Anticommutation bounds for the Kitaev–Γ model on a ring of 12 with one edge capped

With Pauli matrices X, Y, Z on 13 sites, H is the sum of
2XᵢXⱼ − YᵢZⱼ − ZᵢYⱼ on i–j = 1–13, 2–3, 5–6, 7–8, 11–12
2YᵢYⱼ − XᵢZⱼ − ZᵢXⱼ on i–j = 1–12, 2–13, 4–5, 6–7, 9–10
2ZᵢZⱼ − XᵢYⱼ − YᵢXⱼ on i–j = 1–2, 3–4, 8–9, 10–11
Bound its lowest eigenvalue E₀.

Bounds, including those on the stars' eigenvalues, are rounded outwards (lower ones down, upper ones up). Percentages come from the printed bounds.

The 42 terms alone give E₀ ≥ −14×2 − 28×1 = −56. If strings P anticommute in pairs, (Σ cP)² = Σ c². Split H into such groups, and add up their minima:
  2X₁X₁₃ − Z₁X₁₂ − Y₁X₂ ≥ −√6
  −Y₁Z₁₃ − Z₂X₁₃ − X₁Y₂ ≥ −√3
  −Z₁Y₁₃ ≥ −1
  2X₂X₃ + 2Y₂Y₁₃ + 2Z₁Z₂ ≥ −√12
  −Y₂Z₃ − Y₃X₄ ≥ −√2
  −Z₂Y₃ − X₂Z₁₃ ≥ −√2
  2X₅X₆ + 2Y₆Y₇ ≥ −√8
  −Y₅Z₆ − X₆Z₇ ≥ −√2
  −Z₅Y₆ − Z₄X₅ ≥ −√2
  2X₇X₈ + 2Z₈Z₉ ≥ −√8
  −Y₇Z₈ − X₈Y₉ ≥ −√2
  −Z₇Y₈ − Z₆X₇ ≥ −√2
  2X₁₁X₁₂ + 2Y₁Y₁₂ ≥ −√8
  −Y₁₁Z₁₂ − Y₁₀X₁₁ ≥ −√2
  −Z₁₁Y₁₂ − X₁Z₁₂ ≥ −√2
  2Y₄Y₅ + 2Z₃Z₄ ≥ −√8
  −X₄Z₅ − X₃Y₄ ≥ −√2
  2Y₉Y₁₀ + 2Z₁₀Z₁₁ ≥ −√8
  −X₉Z₁₀ − X₁₀Y₁₁ ≥ −√2
  −Z₉X₁₀ − Y₈X₉ ≥ −√2
So E₀ ≥ −√6 − √3 − 1 − √12 − 11×√2 − 5×√8 ≥ −38.345.

Halving some terms between two groups does better:
  2X₁X₁₃ + 2Y₂Y₁₃ + Z₁Z₂ ≥ −3
  −Y₁Z₁₃ − Z₁X₁₂ − 0.5X₁Y₂ ≥ −1.5
  −Z₁Y₁₃ − X₁Z₁₂ − Y₁X₂ ≥ −√3
  X₂X₃ − Z₂X₁₃ − 0.5X₁Y₂ ≥ −1.5
  X₂X₃ − Y₃X₄ ≥ −√2
  −Y₂Z₃ − X₂Z₁₃ + Z₁Z₂ ≥ −√3
  −Z₂Y₃ − X₃Y₄ ≥ −√2
  2X₅X₆ + 2Y₆Y₇ ≥ −√8
  −Y₅Z₆ − X₄Z₅ ≥ −√2
  −Z₅Y₆ − Z₄X₅ ≥ −√2
  2X₇X₈ + 2Z₈Z₉ ≥ −√8
  −Y₇Z₈ − X₆Z₇ ≥ −√2
  −Z₇Y₈ − Z₆X₇ ≥ −√2
  2X₁₁X₁₂ + 2Y₁Y₁₂ ≥ −√8
  −Y₁₁Z₁₂ − Y₁₀X₁₁ ≥ −√2
  −Z₁₁Y₁₂ − X₁₀Y₁₁ ≥ −√2
  2Y₄Y₅ + 2Z₃Z₄ ≥ −√8
  2Y₉Y₁₀ + 2Z₁₀Z₁₁ ≥ −√8
  −X₉Z₁₀ − X₈Y₉ ≥ −√2
  −Z₉X₁₀ − Y₈X₉ ≥ −√2
So E₀ ≥ −3 − 2×1.5 − 2×√3 − 10×√2 − 5×√8 ≥ −37.749.

Or split H into stars, each with half of each of one site's bonds. Their lowest eigenvalues are at least −2.225 for {1,2} and −1.68 for {3…13}, so E₀ ≥ −22.93.

From above, take a stabilizer state with Y₁Z₁₃ = Y₅Z₆ = Z₁₁Y₁₂ = X₂Z₁₃ = Z₆X₇ = X₃Y₄ = X₈Y₉ = +1 and X₂X₃ = X₇X₈ = Y₁Y₁₂ = Y₄Y₅ = Z₁₀Z₁₁ = −1. Then Y₁X₂ = Y₁Z₁₃·X₂Z₁₃ = +1. The other 29 terms average 0, as each anticommutes with one of these (X₁X₁₃ with Y₁Y₁₂, Z₁Y₁₃ with Y₁Y₁₂, Y₂Z₃ with X₂Z₁₃, Z₂Y₃ with X₂Z₁₃, X₅X₆ with Y₄Y₅, Z₅Y₆ with Y₄Y₅, Y₇Z₈ with Z₆X₇, Z₇Y₈ with Z₆X₇, …). So E₀ ≤ −5×2 − 8×1 = −18.

A Lanczos vector on 8192 states certifies E₀ ≤ −20.58325. Relative to that upper bound, the groups are 83% off, the stars 11% and the stabilizer state 13%. A moment bound minimizes ⟨H⟩ requiring only ⟨O†O⟩ ≥ 0, for O in the span of 1 and:
  the 39 single Paulis (702 moments after symmetry, 0.2 s): E₀ ≥ −54.165, 163% off
  the 42 terms, knowing only which anticommute (Lovász): E₀ ≥ −37.408, 82% off
  the terms, with their true products (756 moments, 0.2 s): E₀ ≥ −22.483, 9.2% off

Uncertified means of each type of term:
term | Lovász | last relaxation | a ground state
XX | −0.701 | −0.665 | −0.550
YZ | 0.701 | 0.211 | 0.346
ZY | 0.701 | 0.091 | 0.043
YY | −0.674 | −0.642 | −0.604
XZ | 0.674 | −0.016 | 0.061
ZX | 0.674 | 0.325 | 0.245
ZZ | −0.620 | −0.617 | −0.444
XY | 0.620 | 0.337 | 0.301
YX | 0.620 | 0.017 | 0.202